Frustrating spins 1/2 on a 13-site fragment of the triangular lattice

All 13 sites have spin s = 1/2. H = Σ J Sᵢ·Sⱼ over 24 bonds:
J = 1 on 1–4, 2–6, 3–4, 3–6, 3–7, 4–5, 4–8, 6–9, 6–10, 7–8, 7–10, 8–11, 10–11, 11–12, 11–13
J = x on 1–3, 2–3, 4–7, 5–8, 6–7, 7–11, 8–12, 9–10, 10–13
As x rises from 0, bound the first point x* at which the ground state's total spin changes.

Bounds are rounded outwards (lower ones down, upper ones up), and the intercepts and slopes of the states' lines are rounded up. Percentages come from the printed bounds.

Write H = A + xB. For x ≤ 0, Lieb–Mattis applies to the sublattices {1,2,3,5,8,9,10,12,13} and {4,6,7,11}, of spins 9×1/2 = 9/2 and 4×1/2 = 2, so S = 5/2. Let E be the lowest energy with S = 5/2, and F that of the other 6 sectors. Certified diagonalization (0.1 s) gives, at x = 0:
S | multiplets | energy ≥ | slope ⟨B⟩ ≤
1/2 | 429 | −4.970 | 0.898
3/2 | 572 | −5.278 | 1.379
5/2 | 429 | −5.507 | 1.832
7/2 | 208 | −4.021 | 1.674
9/2 | 65 | −1.978 | 1.776
11/2 | 12 | 0.661 | 2.012
The one sector left out has energy ≥ 3.749.

Split B into solvable pieces, with S(…) summing spins:
  S₇·S(4,6,11) ≥ −(1/2)×(3/2 + 1) = −1.25
  S₃·S(1,2) ≥ −(1/2)×(1 + 1) = −1; likewise S₈·S(5,12) and S₁₀·S(9,13)
So B ≥ −1.25 − 3×1 = −4.25. By Weyl, F ≥ −5.278 − 4.25x while E's state at x = 0 gives E ≤ −5.506 + 1.832x, so x* ≥ 0.228/6.082 ≥ 0.0374.

E and F are concave, so they lie above their chords and below their states' lines ⟨A⟩ + x⟨B⟩. The spin holds while one of E's lines is under F's chords, and has changed once one of F's lines is under E's chords. A coarse scan first finds the spin changed at x = 0.5, so start there.
x = 0.5: E ≥ −4.697 with line −5.34 + 1.289x, and F ≥ −4.701 (S = 1/2) with line −4.43 − 0.54x.
  −5.34 + 1.289x minus F's chord is −0.062 at 0 and 0.0055 at 0.5, so x* ≥ 0.5×0.062/0.0675 ≥ 0.459.
  −4.43 − 0.54x minus E's chord is 1.077 at 0 and −0.003 at 0.5, so x* ≤ 0.5×1.077/1.08 ≤ 0.499.
x = 0.48: E ≥ −4.723 with line −5.36 + 1.328x, and F ≥ −4.703 (S = 3/2) with line −5.157 + 0.949x.
  [0, 0.48] is safe: at worst, at 0.48, −4.722 < −4.703.
  −5.36 + 1.328x minus F's chord is −0.01956 at 0.48 and 0.005 at 0.5, so x* ≥ 0.48 + 0.02×0.01956/0.02456 ≥ 0.4959.
  −4.43 − 0.54x minus E's chord is 0.0338 at 0.48 and −0.003 at 0.5, so x* ≤ 0.48 + 0.02×0.0338/0.0368 ≤ 0.4984.
x = 0.497: E ≥ −4.7004 with line −5.3436 + 1.2943x, and F ≥ −4.6994 (S = 1/2) with line −4.4405 − 0.5206x.
  [0.48, 0.497] is safe: at worst, at 0.497, −4.7003 < −4.6994.
  −5.3436 + 1.2943x minus F's chord is −0.0009329 at 0.497 and 0.00455 at 0.5, so x* ≥ 0.497 + 0.003×0.0009329/0.0054829 ≥ 0.4975.
  −4.4405 − 0.5206x minus E's chord is 0.0011618 at 0.497 and −0.0038 at 0.5, so x* ≤ 0.497 + 0.003×0.0011618/0.0049618 ≤ 0.4978.

So 0.4975 ≤ x* ≤ 0.4978. The width is 0.060% of the lower end, and Weyl's bound reached 7.5% of that end. To first order in x, S = 3/2 would cross at (−5.278 + 5.507)/(1.832 − 1.379) ≈ 0.506. Classical spins start to cant near 0.400. Further diagonalization finds a ground state with S = 1/2 at x = 0.499, 0.5, 1, 1.5, 2, 3, 5 and 10.